Two-sided bounds on the three lowest ¹P° levels of Fe²⁴⁺

Two electrons move in continuous space around a fixed nucleus of charge 26. In atomic units,
H = p₁²/2 + p₂²/2 − 26/r₁ − 26/r₂ + 1/r₁₂.
The ¹P° sector has L = 1, odd parity and symmetry in the positions of 1 and 2. Its continuum starts at E∞ = −338, the 1s energy of Fe²⁵⁺. Enclose its lowest levels E₁ ≤ E₂ ≤ E₃, relative to the binding energies Bₖ = E∞ − Eₖ.

Bounds and the final ranges are rounded outwards (lower ends down, upper ends up). Gaps, shortfalls and percentages in the text come from the printed numbers, unless stated otherwise.

Dropping the repulsion. Removing the positive term 1/r₁₂ lowers every level and leaves the hydrogenic energies −338/n₁² − 338/n₂², of which those with both particles above 1s lie in the continuum. So E₁ ≥ −422.50 (1s2p), E₂ ≥ −375.56 (1s3p), E₃ ≥ −359.13 (1s4p) and E₄ ≥ −351.52 (1s5p). These products are symmetrized. The radial functions begin 1s ∝ exp(−26r), 2p ∝ r exp(−13r), 3p ∝ r(1 − (13/3)r) exp(−(26/3)r), 4p ∝ r(1 − 6.5r + 8.45r²) exp(−6.5r) and 5p ∝ r(1 − 7.8r + 16.2r² − 9.37r³) exp(−5.2r).

Bazley's projection. Part of the repulsion can be put back: summed over the lowest j of these states, Cauchy–Schwarz gives 1/r₁₂ ≥ Σ |m⟩(D⁻¹)ₘₙ⟨n| with Dₘₙ = ⟨m|r₁₂|n⟩. For 1s2p, 1s3p, 1s4p and 1s5p,
D ≈ [0.196, −0.0681, −0.0286, −0.0173; −0.0681, 0.484, −0.144, −0.0589; −0.0286, −0.144, 0.887, −0.245; −0.0173, −0.0589, −0.245, 1.41],
D⁻¹ ≈ [5.48, 0.902, 0.370, 0.169; 0.902, 2.35, 0.464, 0.190; 0.370, 0.464, 1.28, 0.247; 0.169, 0.190, 0.247, 0.762],
whose diagonal keeps 81%, 80%, 78% and 73% of their mean repulsions 6.76, 2.95, 1.65 and 1.05. Adding such a matrix, unrounded, to the j energies and diagonalizing gives the bounds below, for some of the j tried. States left out keep their energies, and are named in brackets where they set a bound.
j | up to | E₁ ≥ | E₂ ≥ | E₃ ≥ | E₄ ≥
1 | 1s2p | −417.42 | −375.56 (1s3p) | −359.13 (1s4p) | −351.52 (1s5p)
2 | 1s3p | −417.17 | −373.38 | −359.13 (1s4p) | −351.52 (1s5p)
3 | 1s4p | −417.09 | −373.25 | −357.91 | −351.52 (1s5p)
4 | 1s5p | −417.05 | −373.20 | −357.84 | −350.75
5 | 1s6p | −417.04 | −373.18 | −357.81 | −350.70
14 | 1s15p | −417.00 | −373.14 | −357.77 | −350.65

Temple and Lehmann. Take the bound on E₄ as ρ = −350.65. No level lies between E₃ and ρ, so (H − E₃)(H + 350.65) ≥ 0. Any ψ with ⟨H⟩ < −350.65 and variance σ² then gives E₃ ≥ ⟨H⟩ − σ²/(−350.65 − ⟨H⟩). Temple's bound uses the third Rayleigh–Ritz function, and Lehmann's the function that maximizes the right-hand side, among
ψ = [w₂P(Ω) + w₁P(Ω − 2)] exp(−26r₁ − 6.2r₂) + w₂P(Ω − 2) exp(−30r₁ − 30r₂) + (1 ↔ 2),
where wⱼ = xⱼ + iyⱼ, and each P(n) is any polynomial of degree n in r₁, r₂, r₁₂ (absent for n < 0). For φ = w₂ exp(−26r₁ − 6.2r₂), with θᵢ the angle at particle i,
Hφ/φ ≈ −357.22 − 13.6/r₂ + 1/r₁₂,
[H, r₁₂]φ/φ ≈ −3/r₁₂ + 26 cos θ₁ + 6.2 cos θ₂ + w₁/(w₂r₁₂),
so a factor 1 + 0.5r₁₂ cancels φ's pole at r₁₂ = 0. The table gives the Ritz upper bound, that function's variance, the two lower bounds, and the gap from Lehmann to Ritz.
Ω | terms | Ritz | σ² | Temple | Lehmann | gap/B₃ | seconds
1 | 4 | −31 | 44400 | – | – | – | 0.02
2 | 12 | −357.508 | 1.47 | −357.73 | −357.71 | 0.010 | 0.06
3 | 28 | −357.510 | 0.414 | −357.571 | −357.559 | 0.0025 | 0.09
4 | 55 | −357.5106 | 0.0504 | −357.5180 | −357.5156 | 2.6e-4 | 0.3
5 | 96 | −357.51063 | 0.00479 | −357.51133 | −357.51103 | 2.1e-5 | 0.7
6 | 154 | −357.510633 | 4.41e-4 | −357.510698 | −357.510666 | 1.7e-6 | 2
7 | 232 | −357.5106331 | 9.98e-5 | −357.510648 | −357.5106397 | 3.4e-7 | 5
Up to Ω = 1 the Ritz value exceeds −350.65, so no lower bound is given. Interval arithmetic certifies −357.5106397 ≤ E₃ ≤ −357.5106331, and the upper bound gives the scale B₃ ≈ 19.51.

A certificate of 10 terms:
ψ = (1 − 6.23r₂ + 7.77r₂² − 0.0232r₁r₂ + 0.0275r₁r₁₂ − 0.00613r₁r₁₂²) w₂ exp(−26r₁ − 6.2r₂) + (−0.0166r₂ + 0.0179r₁₂) w₁ exp(−26r₁ − 6.2r₂) + (−0.634r₂ + 0.83r₁₂) w₂ exp(−30r₁ − 30r₂) + (1 ↔ 2)
has ⟨H⟩ ≈ −357.5093 and σ² ≈ 0.415. Subtracting 0.415/6.8593 gives E₃ ≥ −357.570, which is 0.0030 B₃ short of the upper bound. Refitting without each term in turn, with unrounded coefficients, multiplies the shortfall by 200, 230, 260, 1.0, 1.0, 1.0, 1.1, 1.1, 1.3, 3.2.

Lehmann's bound on E₃ at Ω = 5, with other proved values of ρ, each rounded down, and its shortfall from the upper bound −357.5106331:
level that ρ bounds, and how | ρ | E₃ ≥ | shortfall/B₃
E₄, no repulsion | −351.52 | −357.51109 | 2.3e-5
E₄, as above | −350.65 | −357.51103 | 2.0e-5
Lehmann's method can also skip a level. Bazley gives E₅ ≥ −346.8, and if (H − E)(H + 346.8) is negative on a two-dimensional space, then two levels lie in between, so E₃ > E. At Ω = 5 that gives E₃ ≥ −357.51089, and cuts the shortfall from 2.0e-5 to 1.3e-5 B₃.

Level 2. The lower bound on E₃, rounded down, now serves as ρ = −357.6, with
ψ = [w₂P(Ω) + w₁P(Ω − 2)] exp(−26r₁ − 11r₂) + w₂P(Ω − 2) exp(−30r₁ − 30r₂) + (1 ↔ 2). Its first term has Hφ/φ ≈ −398.5 − 4/r₂ + 1/r₁₂.
Ω | terms | Ritz | σ² | Temple | Lehmann | gap/B₂ | seconds
1 | 4 | −365.35 | 709 | −457 | −416 | 1.5 | 0.02
2 | 12 | −372.23 | 102 | −379.3 | −373.4 | 0.034 | 0.05
3 | 28 | −372.649 | 9.06 | −373.26 | −372.697 | 0.0014 | 0.1
4 | 55 | −372.6684 | 0.380 | −372.694 | −372.6707 | 6.6e-5 | 0.5
5 | 96 | −372.66900 | 0.0136 | −372.66991 | −372.66916 | 4.6e-6 | 1
6 | 154 | −372.6690159 | 6.40e-4 | −372.669059 | −372.669033 | 4.9e-7 | 2
7 | 232 | −372.66901616 | 1.22e-4 | −372.6690243 | −372.6690198 | 1.0e-7 | 5
At Ω = 2, by the unrounded values, Lehmann gives up about 0.29 in ⟨H⟩ to cut σ² from 102 to 19.5. So −372.6690198 ≤ E₂ ≤ −372.66901616, and the upper bound gives the scale B₂ ≈ 34.67.

A certificate of 9 terms:
ψ = (1 − 2.47r₂ − 1.45r₁r₂ + 1.46r₁r₁₂ − 29.1r₂³ + 4.66r₁r₂² − 4.68r₁r₂r₁₂) w₂ exp(−26r₁ − 11r₂) + (−0.0774 + 0.639r₁₂) w₂ exp(−30r₁ − 30r₂) + (1 ↔ 2)
has ⟨H⟩ ≈ −372.5983 and σ² ≈ 2.46. Subtracting 2.46/14.9983 gives E₂ ≥ −372.763, which is 0.0027 B₂ short of the upper bound. Refitted without each term in turn, the shortfall grows by factors of 96, 20, 1.3, 1.4, 410, 1.2, 1.2, 1.9, 1.9.

Where the slack in E₂ is. By quadrature, each range of the larger distance holds these shares of the Ritz function's probability and variance:
max(r₁, r₂) | probability at Ω = 5 | σ² at Ω = 2 | σ² at Ω = 5
below 0.02 | < 0.1% | 5.0% | 18.0%
0.02 to 0.1 | 2.9% | 66.2% | 50.3%
0.1 to 0.5 | 46.2% | 23.8% | 21.1%
0.5 to 1 | 50.1% | 4.8% | 8.3%
above 1 | 0.8% | 0.2% | 2.3%

Level 1. The lower bound on E₂, rounded down, now serves as ρ = −372.7, with
ψ = [w₂P(Ω) + w₁P(Ω − 2)] exp(−26r₁ − 16r₂) + w₂P(Ω − 2) exp(−30r₁ − 30r₂) + (1 ↔ 2). Its first term has Hφ/φ ≈ −466 + 6/r₂ + 1/r₁₂.
Ω | terms | Ritz | σ² | Temple | Lehmann | gap/B₁ | seconds
0 | 1 | −409 | 1060 | −439 | −439 | 0.39 | 0.02
1 | 4 | −415.55 | 100 | −417.9 | −416.41 | 0.011 | 0.02
2 | 12 | −415.893 | 4.87 | −416.01 | −415.919 | 3.3e-4 | 0.06
3 | 28 | −415.8993 | 0.286 | −415.9060 | −415.9024 | 4.0e-5 | 0.2
4 | 55 | −415.899419 | 0.0314 | −415.90015 | −415.89982 | 5.1e-6 | 0.4
5 | 96 | −415.899423 | 0.00443 | −415.89953 | −415.899478 | 7.1e-7 | 0.9
6 | 154 | −415.8994242 | 7.46e-4 | −415.899442 | −415.8994328 | 1.1e-7 | 2
So −415.8994328 ≤ E₁ ≤ −415.8994242, and the upper bound gives the scale B₁ ≈ 77.90.

A certificate of 8 terms:
ψ = (1 + 5.8r₂ − 2.4r₁r₂ + 2.6r₁r₁₂ + 23r₂³) w₂ exp(−26r₁ − 16r₂) + (0.15 + 0.7r₁ + 0.72r₁₂) w₂ exp(−30r₁ − 30r₂) + (1 ↔ 2)
has ⟨H⟩ ≈ −415.8980 and σ² ≈ 2.00. Subtracting 2.00/43.198 gives E₁ ≥ −415.945, which is 5.9e-4 B₁ short of the upper bound. Refitted without each term in turn, the shortfall grows by factors of 68, 31, 2.0, 2.3, 3.2, 2.1, 1.7, 2.4.

What mattered for E₁. With the space at Ω = 5 restricted in one way at a time, the unrounded bounds lie this far from the unrounded Ritz value at Ω = 6, in units of B₁:
restriction | terms | Ritz above | Lehmann below
full space | 96 | 5.4e-9 | 6.8e-7
without exp(−30r₁ − 30r₂) | 76 | 5.0e-8 | 4.6e-6
no r₁₂ in P | 41 | 1.2e-4 | 0.0022
even powers of r₁₂ in P | 60 | 2.0e-5 | 0.0015
P linear in r₁₂ | 68 | 4.0e-6 | 2.8e-4
P quadratic in r₁₂ | 84 | 2.0e-7 | 2.1e-5
only the factor w₂ | 76 | 6.0e-9 | 7.2e-7
exact cusps for each factor and exponential | 69 | 1.6e-8 | 1.2e-6

Larger spaces. Extra terms can go into a higher degree, or into tighter exponentials. With each ρ unchanged:
level | added to ψ | Ω | terms | Ritz | Lehmann | gap/Bₖ | seconds
E₁ | none | 9 | 460 | −415.89942434 | −415.89942458 | 3.1e-9 | 10
E₁ | w₂P(Ω − 3) exp(−90r₁ − 90r₂) | 9 | 544 | −415.899424341 | −415.899424354 | 1.7e-10 | 20
E₁ | w₂P(Ω − 3) exp(−90r₁ − 90r₂) + w₂P(Ω − 4) exp(−270r₁ − 270r₂) | 10 | 820 | −415.8994243413 | −415.8994243428 | 1.9e-11 | 60
E₂ | none | 9 | 460 | −372.66901617 | −372.66901662 | 1.3e-8 | 10
E₂ | w₂P(Ω − 3) exp(−90r₁ − 90r₂) | 9 | 544 | −372.669016173 | −372.669016196 | 6.6e-10 | 20
E₂ | w₂P(Ω − 3) exp(−90r₁ − 90r₂) + w₂P(Ω − 4) exp(−270r₁ − 270r₂) | 10 | 820 | −372.6690161733 | −372.6690161762 | 8.4e-11 | 50
E₃ | none | 9 | 460 | −357.51063316 | −357.51063398 | 4.2e-8 | 20
E₃ | w₂P(Ω − 3) exp(−90r₁ − 90r₂) | 9 | 544 | −357.510633164 | −357.510633211 | 2.4e-9 | 20
E₃ | w₂P(Ω − 3) exp(−90r₁ − 90r₂) + w₂P(Ω − 4) exp(−270r₁ − 270r₂) | 10 | 820 | −357.5106331645 | −357.5106331704 | 3.0e-10 | 60
Each level's first gap divided by its second is 18 for E₁, 20 for E₂ and 18 for E₃. The best bounds are −415.8994243428 ≤ E₁ ≤ −415.8994243413, −372.6690161762 ≤ E₂ ≤ −372.6690161733 and −357.5106331704 ≤ E₃ ≤ −357.5106331645.

Bazley's slack. At j = 14, with an eigenvector of about 1.00 1s2p − 0.022 1s3p − 0.0072 1s4p − 0.0036 1s5p + …, the bound E₁ ≥ −417.00 falls short of the best upper bound by 0.014 B₁. By the unrounded bounds, adding the single state 2s2p recovers 0.098% of the shortfall, 2s3p 0.032%, 2p3s 0.0025%, 2p3d 0.88% and 3p3d 0.11%. Adding 3s3p recovers under 0.001%. These gains needn't add, and these states together recover 1.2%.

What follows. Far out, the outer electron feels −25/r, so B = 312.5/ν² defines an effective quantum number ν. One unit of energy is about 27.211 eV, and the approximate values come from the lower ends. The last 3 columns show how far each lower bound falls short of the best upper one, divided by that level's scale.
k | Bₖ | ≈ Bₖ in eV | ν | no repulsion | Bazley | Lehmann
1 | 77.8994243413 to 77.8994243428 | 2120 | 2.0028 to 2.0029 | 0.085 | 0.014 | 1.9e-11
2 | 34.6690161733 to 34.6690161762 | 943 | 3.0023 to 3.0024 | 0.083 | 0.014 | 8.4e-11
3 | 19.5106331645 to 19.5106331704 | 531 | 4.0021 to 4.0022 | 0.083 | 0.013 | 3.0e-10
A separate calculation by the same method puts the ¹S ground state between −659.9073332264 and −659.9073332263, so in this nonrelativistic model E₁ lies 244.0079088835 to 244.0079088851 above it, or about 6640 eV.